A lower bound on the ²D° energy of Ar¹³⁺, starting from three moments of the distance between electrons

In Ar¹³⁺, N = 5 electrons move around a fixed nucleus of charge Z = 18. In atomic units their nonrelativistic Hamiltonian is H = Σ h_i + Σ 1/r_ij, with h = −½∇² − Z/r and the second sum over the 10 pairs. We bound E, the lowest energy with total spin S = 1/2, orbital angular momentum L = 2 and odd parity, in the continuum and not just in a basis set. H conserves those and the z components of S and L, so we fix them all. States and levels of H always mean those of this sector. Working is shown rounded, but the final bounds have been verified in interval arithmetic from the exact integrals. Bounds on E are rounded outwards, and the windows between them come from the printed numbers. Some other working uses unrounded values, so its last digits may not match, and a number printed as zero may only be small.

Shells and pairs
The levels of h are −Z²/2n², which is −162 for the K shell (1s) and −40.5 for the L shell (2s and 2p). Call everything orthogonal to them external, or X. There h ≥ −Z²/18 = −18.00. The lowest occupation of the shells is K²L³, with a one-electron energy of −(11/8)Z² = −445.5. Its only ²D° term comes from the configuration 1s² 2p³.

The mean of any function of r₁₂ in a pair state is a combination of the direct and exchange radial integrals F^k and G^k of its k-th Legendre component. For Z = 1 these are:
integral | r₁₂ | 1/r₁₂ | 1/r₁₂²
F⁰(1s,1s) | 35/16 | 5/8 | 2/3
F⁰(1s,2s) | 1007/162 | 17/81 | 0.09007
G⁰(1s,2s) | −896/19683 | 16/729 | 512/10935
F⁰(1s,2p) | 2549/486 | 59/243 | 0.08833
G¹(1s,2p) | −896/2187 | 112/2187 | 256/3645
F⁰(2s,2s) | 2167/256 | 77/512 | 4/105
F⁰(2s,2p) | 2001/256 | 83/512 | 17/420
G¹(2s,2p) | −837/256 | 45/512 | 3/56
F⁰(2p,2p) | 1815/256 | 93/512 | 11/210
F²(2p,2p) | −165/256 | 45/512 | 2/21

They scale as 1/Z, Z and Z². Here are the pair states at Z = 18, with the mean number of pairs that the ²D° term has in each.
pair | number | integrals | ⟨r₁₂⟩ | ⟨1/r₁₂⟩ | ⟨1/r₁₂²⟩
1s² ¹S | 1 | F⁰ | 0.1215 | 11.25 | 216.0
1s2s ¹S | 0 | F⁰ + G⁰ | 0.3428 | 4.173 | 44.35
1s2s ³S | 0 | F⁰ − G⁰ | 0.3479 | 3.383 | 14.01
1s2p ¹P° | 3/2 | F⁰ + (1/3)G¹ | 0.2838 | 4.678 | 36.20
1s2p ³P° | 9/2 | F⁰ − (1/3)G¹ | 0.2990 | 4.063 | 21.03
2s² ¹S | 0 | F⁰ | 0.4703 | 2.707 | 12.34
2s2p ¹P° | 0 | F⁰ + (1/3)G¹ | 0.3737 | 3.445 | 18.90
2s2p ³P° | 0 | F⁰ − (1/3)G¹ | 0.4948 | 2.391 | 7.329
2p² ¹S | 0 | F⁰ + (2/5)F² | 0.3796 | 3.902 | 29.31
2p² ³P | 3/2 | F⁰ − (1/5)F² | 0.4010 | 2.953 | 10.80
2p² ¹D | 3/2 | F⁰ + (1/25)F² | 0.3924 | 3.333 | 18.21
The pairs 2s² ¹S and 2p² ¹S have the same symmetry. The element between them, −G¹(2s,2p)/√3, is 0.1049 for r₁₂ and −0.9134 for 1/r₁₂.

The upper bound
Summed over the pairs, the repulsion is 11.25 + (3/2)·4.678 + (9/2)·4.063 + (3/2)·2.953 + (3/2)·3.333 = 45.98, so the hydrogenic state has the energy −399.52. With Z − q in place of Z in its orbitals, it has −(11/8)(Z² − q²) + 2.554(Z − q). That is least at q = 0.929, and gives E ≤ −400.70. Hydrogenic orbitals with the separate charges 17.6 for 1s and 15.6 for 2p give E ≤ −401.75.

A first lower bound
Bazley's inequality says that 1/r₁₂ ≥ Π(Π r₁₂ Π)⁻¹Π for any projector Π on pair states. For each pair we may choose Π according to where the other electrons are, since that commutes with everything that acts on the pair. Take Π to project on the KK, KL or LL pair states, whichever makes the number of K electrons 2. The resulting Hamiltonian conserves the occupation of the shells. With two K electrons, each pair within the K and L shells keeps a repulsion of 1/⟨r₁₂⟩. The exception is 2s² ¹S with 2p² ¹S, whose 2 × 2 matrix has to be inverted. That gives them 2.266 and 2.808, with −0.6261 between them. All other pairs keep nothing.

In K²L³ the repulsion kept is 8.229 + (3/2)·3.524 + (9/2)·3.345 + (3/2)·2.494 + (3/2)·2.548 = 36.13, which gives an energy of −409.37. In K²L²X, the K and L electrons must have spin 0 or 1. Of such terms, 1s² 2s² with 1s² 2p² ¹S keeps the least repulsion, 8.229 + 2.917 + 3·2.875 + 2.266 = 22.04 in 1s² 2s², likewise 24.59 in 1s² 2p², and −0.63 between them. The lower eigenvalue of that matrix is 21.89. In the same way, each other occupation that occurs in the sector has a floor under its energy.
occupation | one-electron energy ≥ | lowest term | repulsion kept | floor
K²L²X | −423.00 | 1s² 2s² with 1s² 2p² ¹S | 21.89 | −401.11
K²LX² | −400.50 | 1s² 2s ²S | 14.00 | −386.50
KL⁴ | −324.00 | – | 0 | −324.00
KL³X | −301.50 | – | 0 | −301.50
KL²X² | −279.00 | – | 0 | −279.00
L⁵ | −202.50 | – | 0 | −202.50
L⁴X | −180.00 | – | 0 | −180.00
L³X² | −157.50 | – | 0 | −157.50
Of the remaining occupations that symmetry doesn't rule out, K²X³ has the lowest floor, −369.77.
Every floor is higher, so E ≥ −409.38.

Spending the spare energy
The other occupations have energy to spare, and we can trade it for more repulsion in the lowest one. Write V = 1/r₁₂, W = Π(Π r₁₂ Π)⁻¹Π and Q = 1 − Π. Bazley's inequality loses Δ = ΠVΠ − W. For any operator Y, expanding (1 − r₁₂Y)†V(1 − r₁₂Y) ≥ 0 gives V ≥ Y + Y† − Y†r₁₂Y. With Y = (1 − τ)W + τVΠ, that is V ≥ ΠVΠ − (1 − τ)²Δ + τ(QVΠ + ΠVQ). The last term takes the pair out of Π, and we remove it by completing a square with any κ > 0:
V ≥ ΠVΠ − (1 − τ)²Δ − τ²σ²/κ − κQ, where σ² = ΠV²Π − (ΠVΠ)².
The best τ is Δκ/(Δκ + σ²), which recovers τΔ. In return, a pair that is outside Π now attracts with strength κ. We use this only where the other electrons' shells are those of K²L³ less a pair in Π, with its own κ and τ for KK, KL and LL pairs, and keep Bazley's inequality elsewhere.

For example, 1s2p ³P° has Δ = 4.063 − 1/0.2990 = 0.718 and σ² = 21.03 − 4.063² = 4.52. For small κ a class of pairs recovers about κΔ²/σ². Q can be divided as well. Let a pair with both electrons external pay κ′ in place of κ. If σ′² is the share of σ² that comes from such states, then σ²/κ becomes (σ² − σ′²)/κ + σ′²/κ′. Finding σ′² takes further exact integrals, beyond the three moments. Summed over the pairs:
pairs | Δ | σ² | σ′² | Δ²/σ²
KK | 3.02 | 89.4 | 62.1 | 0.10
KL | 4.96 | 41.8 | 15.6 | 0.59
LL | 1.87 | 13.8 | 7.99 | 0.25

Each other occupation pays for every pair whose removal leaves the same shells as removing a pair from K²L³. Its spare energy, the height of its floor above −409.37, has to cover both that payment and the gain in the bound.
occupation | spare energy | payment
K²L²X | 8.26 | 2κ_KL + 2κ_LL
K²LX² | 22.87 | κ′_LL
KL⁴ | 85.37 | 4κ_KK + 6κ_KL
KL³X | 107.9 | κ_KK + 3κ_KL
KL²X² | 130.4 | κ′_KL
L⁵ | 206.9 | 10κ_KK
L⁴X | 229.4 | 4κ_KK
L³X² | 251.9 | κ′_KK

The occupation with the least to spare for each payment is K²L²X. A unit of its spare energy buys at first 0.59/2 = 0.29 from KL pairs or 0.25/2 = 0.13 from LL pairs, if κ′ = κ. It pays nothing for KK pairs, so only the other occupations limit κ_KK. We optimize the prices in several forms, to two digits, and note which occupation has the least left over.
form | κ_KK | κ_KL | κ_LL | κ′_KK | κ′_KL | κ′_LL | least left over | gain
all equal | 1.7 | 1.7 | 1.7 | 1.7 | 1.7 | 1.7 | K²L²X | 1.35
only KK pairs | 20 | 0 | 0 | 20 | 0 | 0 | KL⁴ | 1.22
only KK and KL pairs | 16 | 2.9 | 0 | 16 | 2.9 | 0 | K²L²X | 2.33
only KK and LL pairs | 20 | 0 | 3.2 | 20 | 0 | 3.2 | K²L²X | 1.78
κ′ = κ in each class | 16 | 2.9 | 0 | 16 | 2.9 | 0 | K²L²X | 2.33
all free | 17 | 2 | 0.43 | 240 | 120 | 19 | K²L²X | 3.40

The proof
KK pairs: σ²/κ is 27.4/17 + 62.1/240 = 1.87, so take τ = 0.62 ≈ 3.02/(3.02 + 1.87). The loss is 0.38²·3.02 + 0.62²·1.87 = 1.15.
KL pairs: σ²/κ is 26.3/2 + 15.6/120 = 13.3, so take τ = 0.27 ≈ 4.96/(4.96 + 13.3). The loss is 0.73²·4.96 + 0.27²·13.3 = 3.61.
LL pairs: σ²/κ is 5.77/0.43 + 7.99/19 = 13.8, so take τ = 0.12 ≈ 1.87/(1.87 + 13.8). The loss is 0.88²·1.87 + 0.12²·13.8 = 1.64.
So K²L³ keeps a repulsion of 45.98 − 6.41 = 39.57, for an energy of −405.93. After paying, the lowest other floors are −401.11 − 2·2 − 2·0.43 = −405.97 for K²L²X, −386.50 − 19 = −405.50 for K²LX² and −324.00 − 4·17 − 6·2 = −404.00 for KL⁴.

Result
−405.97 ≤ E ≤ −401.75. The window of 4.22 is 9.2% of the hydrogenic state's repulsion, where Bazley's inequality alone left 7.63.